Weighted clusters for the spin-1/2 ring-exchange model on the pendant-spin hexagonal close-packed lattice, J = (1, 1, 1), K = 0.1

Spins 1/2 sit on the infinite hexagonal close-packed lattice with one extra site hanging from every site. Its 3D cell has four sites (A1, A2, B1, B2), and A1(1,0,0) is A1 shifted by (1,0,0) cells. Each cell's 14 bonds form three symmetry classes:
class 1, J₁ = 1: A1–A1(1,0,0), A1–A1(0,1,0), A1–A1(1,1,0), A2–A2(1,0,0), A2–A2(0,1,0), A2–A2(1,1,0) (in a layer, making sheets)
class 2, J₂ = 1: A1–A2, A1–A2(−1,0,0), A1–A2(0,1,0), A1–A2(0,0,−1), A1–A2(−1,0,−1), A1–A2(0,1,−1) (between layers, making a connected net)
class 3, J₃ = 1: A1–B1, A2–B2 (to the pendant sites, making dimers)
H = Σ J Sᵢ·Sⱼ + K Σ R counts each bond once, with K = 0.1 and ħ = 1. Each cell has a term R on the rings A1–A1(0,1,0)–A2(−1,1,−1)–A2(−1,0,−1), A1–A1(0,1,0)–A2(−1,1,0)–A2(−1,0,0), A1–A1(1,0,0)–A2(1,1,−1)–A2(0,1,−1), A1–A1(1,0,0)–A2(1,1,0)–A2(0,1,0), A1–A1(1,1,0)–A2(1,1,−1)–A2(0,0,−1) and A1–A1(1,1,0)–A2(1,1,0)–A2. It is the cyclic permutation of the four spins plus its inverse. Bound the ground-state energy per site, e.

Bounds are rounded outwards (lower ones down, upper ones up). Gaps and percentages come from the printed numbers.

Let c₁, c₂, c₃ be the means of ⟨S·S⟩ over each class and r that of ⟨R⟩ over the rings. Then e = 1.5 c₁ + 1.5 c₂ + 0.5 c₃ + 0.15 r. One bond has S·S = −3/4, 1/4 at total spin 0, 1, with levels −0.75, 0.25. R lies between −2 and 2. Term by term, e ≥ −(7/2) × 0.75 − (3/2) × 0.2 = −2.9250.

Any state bounds e from above. These repeat a unit along the given cell vectors, perhaps with commuting or disjoint gates on top, so that interval arithmetic can evaluate them on the infinite lattice.
optimized unit | repeated by | e ≤
16 unentangled spins | (2,0,0) (1,2,0) (0,0,1) | −0.375 + 10⁻⁶
one 16-site cluster | (2,0,0) (1,2,0) (0,0,1) | −0.4767
one 16-site cluster joined by two 4-site gates | (2,0,0) (1,2,0) (0,0,1) | −0.5009

For Anderson's cluster bound, spread one cell's total couplings, 6 for c₁, 6 for c₂, 2 for c₃ and 0.6 for r, over the matching terms in a cluster, to make an operator W. Averaged over its symmetry copies, ⟨W⟩ = 4e in the ground state, so e ≥ λ/4 for its lowest eigenvalue λ. The weights can be tuned, and other terms added with weights that cancel over equivalent places, since neither changes that average. These are five of 31 clusters tried with tuned weights, each the best trade-off of bound and simplicity in its size range, except III, picked as a weaker contrast:
I, a class-3 bond with seven of its twelve neighbours: A1, B1, A1(−1,−1,0), A1(−1,0,0), A2(−1,0,0), A2(−1,0,−1), A2(0,1,0), A2(0,1,−1), A1(0,1,0)
II, a tetrahedron with seven of its 29 neighbours: A1, A2, A2(−1,0,0), A2(0,1,0), B1, A1(1,0,0), A1(−1,0,0), A1(0,1,0), A1(0,−1,0), A1(1,1,0), A1(−1,−1,0)
III, a class-1 triangle with nine of its 24 neighbours: A1, A1(1,0,0), A1(1,1,0), B1, B1(1,0,0), B1(1,1,0), A2, A2(0,1,0), A2(0,0,−1), A2(1,1,0), A2(0,1,−1), A2(1,1,−1)
IV, a class-1 triangle with ten of its 24 neighbours: A1, A1(1,0,0), A1(1,1,0), A1(0,1,0), A2(0,1,0), A2(0,1,−1), A1(0,−1,0), A1(2,1,0), A2, A2(0,0,−1), A2(1,1,0), A2(1,1,−1), B1(1,0,0)
V, a class-1 triangle with twelve of its 24 neighbours: A1, A1(1,0,0), A1(1,1,0), A1(0,1,0), A1(0,−1,0), A1(2,1,0), B1, B1(1,0,0), B1(1,1,0), A2, A2(0,1,0), A2(0,0,−1), A2(1,1,0), A2(0,1,−1), A2(1,1,−1)

The table has certified lower bounds on e, with the number of free weights in brackets. The gap is from a row's best bound to the best trial state's energy, relative to 0.5384, that state's depth below the infinite-temperature energy 0.0375.
cluster | sites | bonds by class | equal weights | tuned weights | added pair terms | added four-site terms | gap | seconds
I | 9 | 7+10+1 | −1.0898 | −0.8621 (9) | −0.8603 (14) | −0.8280 (85) | 61% | 1
II | 11 | 15+9+1 | −1.0166 | −0.8232 (4) | none free | −0.7977 (17) | 55% | 0.6
III | 12 | 9+12+3 | −0.9004 | −0.8730 (1) | none free | −0.8722 (3) | 69% | 0.5
IV | 13 | 15+18+1 | −0.9207 | −0.7512 (11) | −0.7325 (19) | not run | 43% | 2
V | 15 | 15+18+3 | −0.8131 | −0.7060 (3) | −0.7034 (4) | not run | 38% | 13
On V, tuned weights close 34% of the gap from −0.8131 and added pair terms 0.83%. The 11 sites of II beat the 12 of III by 0.0745.

Number the sites of V from 1 to 15. Each row's terms share its weight evenly.
for | terms | equal weight | mean in a ground state of that W | tuned weight
c₁ | 1–2, 1–3, 2–3 | 1.2 | −0.142 | 2.42
c₁ | 1–4, 1–5, 2–5, 2–6, 3–4, 3–6 | 2.4 | 0.031 | 3.68
c₁ | 10–11, 10–13, 11–13, 12–14, 12–15, 14–15 | 2.4 | −0.208 | −0.1
c₂ | 1–10, 1–11, 1–12, 1–14, 2–10, 2–12, 2–13, 2–15, 3–11, 3–13, 3–14, 3–15 | 4 | −0.103 | 4.9
c₂ | 4–11, 4–14, 5–10, 5–12, 6–13, 6–15 | 2 | −0.426 | 1.1
c₃ | 1–7, 2–8, 3–9 | 2 | −0.502 | 2
r | 1–2–13–11, 1–2–15–14, 1–3–13–10, 1–3–15–12, 2–3–11–10, 2–3–14–12 | 0.6 | −0.643 | 0.6
Equal weights let c₂ be −0.426 on 4–11 but −0.103 on the equivalent 1–10. Tuning gives these two terms the weights 0.18 and 0.41, and both means become −0.124 in a mixture of the tuned W's lowest states. For total Sᶻ = 1/2, 3/2, 5/2, 7/2, 9/2, W's lowest levels are −2.8239, −2.8239, −2.8235, −2.8204, −2.8204, and no other sector goes below the least of them. With these rounded weights, interval Cholesky factorization proves W ≥ −2.8239, so e ≥ −0.7060.

That optimum still tells apart operators that the lattice makes equivalent. Added terms equalize the set below.
added terms | mean beforehand | weight
S·S on 1–8, 1–9, 2–7, 2–9, 3–7, 3–8 | 0.076 | −0.7
S·S on 4–7, 4–9, 5–7, 5–8, 6–8, 6–9 | 0.115 | 0.7
The seven earlier weights are now 2.2, 3.7, 0.1, 4.9, 1.1, 2, 0.6. With this rounding, W ≥ −2.8140, so e ≥ −0.7035, a gain of 0.0025. The table's −0.7034 comes from a separate certificate, with the weights tuned to seven decimals.

The best lower bound is the table's entry for V with added pair terms, whose certificate isn't printed. So −0.7034 ≤ e ≤ −0.5009, which is 0.1259 to 0.3284 below the unentangled state's −0.375.
uncertified mean | optimum of cluster V | best trial state | difference × coefficient in e
c₁ | −0.1507 | −0.0990 | 0.0776
c₂ | −0.1231 | −0.0863 | 0.0552
c₃ | −0.3675 | −0.4187 | −0.0256
r | −0.7264 | −0.0909 | 0.0953
The last column adds up to 0.2025, which is cluster V's gap.

Retuning cluster IV, without added terms, at other values of K gives these bounds, beside its uncertified means:
K | e ≥ | c₁ | c₂ | c₃ | r
−0.5 | −1.4889 | −0.15 | −0.10 | −0.29 | 1.30
−0.3 | −1.1077 | −0.15 | −0.11 | −0.34 | 1.23
−0.1 | −0.7685 | −0.15 | −0.12 | −0.44 | 0.96
0.3 | −1.0418 | −0.14 | −0.11 | −0.36 | −1.08
0.5 | −1.3818 | −0.13 | −0.10 | −0.30 | −1.18
0.9 | −2.1121 | −0.12 | −0.09 | −0.24 | −1.24
Used as a trial state at another K, the original ground state has energy e + (1.5 r)(K − 0.1), which can't be below that row's bound. Since e ≤ −0.5009, K = 0.9 gives r ≥ (−2.1121 + 0.5009)/1.2 ≥ −1.343 and K = −0.1 gives r ≤ (−0.7685 + 0.5009)/(−0.3) ≤ 0.892.